Where Temple's bound loses for ¹A₁, ³A₁ and ³B₂ in LiH₃⁴⁺ (triangle with a long tail, R = 1.5 bohr)

Two electrons move in the continuum around fixed nuclei: H(1), H(2) and Li form an equilateral triangle of side R, and H(3) is a distance 2R beyond Li, on the line from the triangle's centre, where R = 1.5. In atomic units Ĥ = h₁ + h₂ + 1/r₁₂, with h = −∇²/2 − 1/r_H(1) − 1/r_H(2) − 3/r_Li − 1/r_H(3). Energies omit the nuclear repulsion, 1/1.5 + 2·3/1.5 + 3/3 + 2·1/4.364 ≈ 6.125. The point group is C2v, with H(1) at (0, 0.75, −1.37), H(2) at (0, −0.75, −1.37), Li at (0, 0, −0.07) and H(3) at (0, 0, 2.93). In each of the sectors ¹A₁ (totally symmetric), ³A₁ and ³B₂ (transforming like y), the levels are E₀ ≤ E₁ ≤ …, with each multiplet counted once. How is a trial function's residual spread over kinetic energy, and what does weighting it gain?

Bounds are rounded outwards (lower ones and ρ down, upper ones up), and gaps and percentages come from the printed numbers. Gaps, w and w·m are rounded up, and shares of ‖r‖² down.

Certified lower bounds on the levels of h include −6.189 (1a₁), −3.283 (2a₁), −2.775 (1b₂), −2.395 (3a₁), −1.866 (4a₁), −1.847 (2b₂) and −1.435 (3b₂). Their sums bound the levels of Ĥ, as the repulsion is positive. Bazley's projection, 1/r₁₂ ≥ (Q r₁₂ Q)⁻¹ with Q spanned by the pairs of 40 orbitals, restores part of it:

sector | some low configurations without repulsion | Bazley's E₀ ≥ | Bazley's E₁ ≥
¹A₁ | (1a₁)² −12.378, 1a₁ 2a₁ −9.472, 1a₁ 3a₁ −8.584 | −10.806 | −8.662
³A₁ | 1a₁ 2a₁ −9.472, 1a₁ 3a₁ −8.584, 1a₁ 4a₁ −8.055 | −8.782 | −8.016
³B₂ | 1a₁ 1b₂ −8.964, 1a₁ 2b₂ −8.036, 1a₁ 3b₂ −7.624 | −8.273 | −7.505

For a normalized ψ of K symmetrized correlated Gaussians, λ = ⟨Ĥ⟩ is an upper bound and r = (Ĥ − λ)ψ is the residual. If λ < ρ ≤ E₁, then (Ĥ − E₀)(Ĥ − ρ) ≥ 0, which gives Temple's E₀ ≥ λ − ‖r‖²/(ρ − λ). Even with half its kinetic energy, h is certified to stay above −11.9. So with T the electrons' kinetic energy and any s > 0, Ĥ + c ≥ (T + s)/2 for c = 23.8 + s/2. Dividing the product by Ĥ + c discounts the residual's short wavelengths, and gives the weighted bound E₀ ≥ λ − μ(ρ + c)/(ρ − λ) for a certified μ ≥ 2⟨r|(T + s)⁻¹|r⟩. Both norms are rounded up far enough to cover the rounding of λ.

Both norms come from m(t) = ⟨r|exp(−tT)|r⟩, in which kinetic energies above about 1/t are damped: ‖r‖² = m(0), and μ must be at least 2∫exp(−st)m(t)dt over t > 0. That integrand is convex, so trapezoids overestimate it, and any μ ≥ Σ w·m will do. The weight w is exp(−st) times the lengths of the intervals beside t, with 2/s for the unbounded one. Each sector's first table has m for several bases, and that sum for the largest, all rounded up. Its second compares some smaller bases' gaps with their error, estimated by the height δ of their λ above the best one.

¹A₁ has ρ = −8.662, s = 5 and c = 26.3:

t | m, K = 16 | m, K = 64 | m, K = 256 | w | w·m
0 | 6.40 | 1.04 | 0.281 | 2.00×10⁻⁷ | 5.62×10⁻⁸
2×10⁻⁷ | not computed | not computed | 0.0288 | 1.00×10⁻⁶ | 2.88×10⁻⁸
1×10⁻⁶ | not computed | not computed | 0.00389 | 4.80×10⁻⁶ | 1.87×10⁻⁸
5×10⁻⁶ | not computed | 0.0857 | 0.000817 | 1.90×10⁻⁵ | 1.56×10⁻⁸
2×10⁻⁵ | not computed | 0.0355 | 0.000316 | 9.50×10⁻⁵ | 3.01×10⁻⁸
0.0001 | 1.02 | 0.0117 | 0.000122 | 0.000480 | 5.86×10⁻⁸
0.0005 | 0.346 | 0.00326 | 4.66×10⁻⁵ | 0.00190 | 8.86×10⁻⁸
0.002 | 0.136 | 0.00110 | 1.70×10⁻⁵ | 0.00941 | 1.60×10⁻⁷
0.01 | 0.0330 | 0.000275 | 3.67×10⁻⁶ | 0.0457 | 1.68×10⁻⁷
0.05 | 0.00639 | 5.16×10⁻⁵ | 4.90×10⁻⁷ | 0.148 | 7.26×10⁻⁸
0.2 | 0.00133 | 7.13×10⁻⁶ | 5.90×10⁻⁸ | 0.203 | 1.20×10⁻⁸

The sum is at most 7.10×10⁻⁷. With μ = 7.10×10⁻⁷ and λ = −10.66021268 the gap is 7.10×10⁻⁷·17.638/1.99821268 ≤ 0.00000627, against Temple's 0.281/1.99821268 ≤ 0.141. So E₀ ∈ [−10.66021895, −10.66021268].

K | λ | δ | ‖r‖² | μ | Temple gap/δ | weighted gap/δ
4 | −10.601 | 0.0592 | 23.0 | 0.119 | 200 | 18
8 | −10.646 | 0.0142 | 13.1 | 0.0290 | 465 | 18
16 | −10.6576 | 0.00261 | 6.40 | 0.00580 | 1229 | 20
32 | −10.65998 | 0.000233 | 2.45 | 0.000571 | 5263 | 22
64 | −10.660192 | 2.07×10⁻⁵ | 1.04 | 5.41×10⁻⁵ | 25144 | 23

³A₁ has ρ = −8.016, s = 5 and c = 26.3:

t | m, K = 16 | m, K = 64 | m, K = 256 | w | w·m
0 | 5.68 | 1.17 | 0.272 | 1.00×10⁻⁶ | 2.72×10⁻⁷
1×10⁻⁶ | not computed | not computed | 0.0144 | 5.00×10⁻⁶ | 7.20×10⁻⁸
5×10⁻⁶ | not computed | not computed | 0.00418 | 1.90×10⁻⁵ | 7.95×10⁻⁸
2×10⁻⁵ | not computed | 0.102 | 0.00163 | 9.50×10⁻⁵ | 1.55×10⁻⁷
0.0001 | 1.40 | 0.0401 | 0.000570 | 0.000480 | 2.74×10⁻⁷
0.0005 | 0.532 | 0.0123 | 0.000210 | 0.00190 | 3.99×10⁻⁷
0.002 | 0.227 | 0.00411 | 8.08×10⁻⁵ | 0.00941 | 7.61×10⁻⁷
0.01 | 0.0636 | 0.00112 | 2.15×10⁻⁵ | 0.0457 | 9.83×10⁻⁷
0.05 | 0.0150 | 0.000232 | 3.71×10⁻⁶ | 0.148 | 5.50×10⁻⁷
0.2 | 0.00269 | 3.15×10⁻⁵ | 4.57×10⁻⁷ | 0.203 | 9.28×10⁻⁸

The sum is at most 3.64×10⁻⁶. With μ = 3.64×10⁻⁶ and λ = −8.7610663 the gap is 3.64×10⁻⁶·18.284/0.7450663 ≤ 0.0000894, against Temple's 0.272/0.7450663 ≤ 0.366. So E₀ ∈ [−8.7611557, −8.7610663].

K | λ | δ | ‖r‖² | μ | Temple gap/δ | weighted gap/δ
2 | −8.536 | 0.225 | 25.4 | 0.369 | 217 | 58
4 | −8.672 | 0.0891 | 17.9 | 0.113 | 306 | 35
8 | −8.732 | 0.0291 | 12.5 | 0.0471 | 600 | 41

³B₂ has ρ = −7.505, s = 5 and c = 26.3:

t | m, K = 16 | m, K = 64 | m, K = 256 | w | w·m
0 | 5.08 | 1.00 | 0.297 | 1.00×10⁻⁶ | 2.97×10⁻⁷
1×10⁻⁶ | not computed | not computed | 0.0198 | 5.00×10⁻⁶ | 9.90×10⁻⁸
5×10⁻⁶ | not computed | not computed | 0.00541 | 1.90×10⁻⁵ | 1.03×10⁻⁷
2×10⁻⁵ | not computed | 0.0965 | 0.00184 | 9.50×10⁻⁵ | 1.75×10⁻⁷
0.0001 | 1.19 | 0.0369 | 0.000706 | 0.000480 | 3.39×10⁻⁷
0.0005 | 0.460 | 0.0113 | 0.000295 | 0.00190 | 5.61×10⁻⁷
0.002 | 0.213 | 0.00431 | 0.000121 | 0.00941 | 1.14×10⁻⁶
0.01 | 0.0561 | 0.00125 | 3.39×10⁻⁵ | 0.0457 | 1.55×10⁻⁶
0.05 | 0.0140 | 0.000302 | 6.25×10⁻⁶ | 0.148 | 9.25×10⁻⁷
0.2 | 0.00212 | 4.66×10⁻⁵ | 8.52×10⁻⁷ | 0.203 | 1.73×10⁻⁷

The sum is at most 5.37×10⁻⁶. With μ = 5.37×10⁻⁶ and λ = −8.253274 the gap is 5.37×10⁻⁶·18.795/0.748274 ≤ 0.000135, against Temple's 0.297/0.748274 ≤ 0.397. So E₀ ∈ [−8.253409, −8.253274].

K | λ | δ | ‖r‖² | μ | Temple gap/δ | weighted gap/δ
2 | −8.029 | 0.224 | 23.0 | 0.348 | 196 | 56
4 | −8.168 | 0.0853 | 16.3 | 0.115 | 288 | 38
8 | −8.230 | 0.0233 | 10.8 | 0.0405 | 639 | 45

At most 2.72 m(t) of ‖r‖² can lie at kinetic energies T < 1/t, so the rest lies higher. That share is shown for the largest basis, using a lower bound on its ‖r‖². The table also gives the factors by which the error and the two norms fall as K grows, and the enclosure's width relative to the ionization energy (the ion's ground energy, from a separate trial function, less this level's upper bound: −6.181 + 10.660 = 4.479 for ¹A₁, −6.181 + 8.761 = 2.580 for ³A₁, −6.181 + 8.253 = 2.072 for ³B₂).

sector | share of ‖r‖² | K | δ falls by | μ by | ‖r‖² by | width | seconds for the largest basis
¹A₁ | 1 − 2.72·0.0288/0.279 ≥ 71% at T > 5000000 | 16 → 64 | 126 | 107 | 6.2 | 0.00014% | 96
³A₁ | 1 − 2.72·0.0144/0.270 ≥ 85% at T > 1000000 | 2 → 8 | 7.7 | 7.8 | 2.0 | 0.0035% | 93
³B₂ | 1 − 2.72·0.0198/0.295 ≥ 81% at T > 1000000 | 2 → 8 | 9.6 | 8.6 | 2.1 | 0.0065% | 98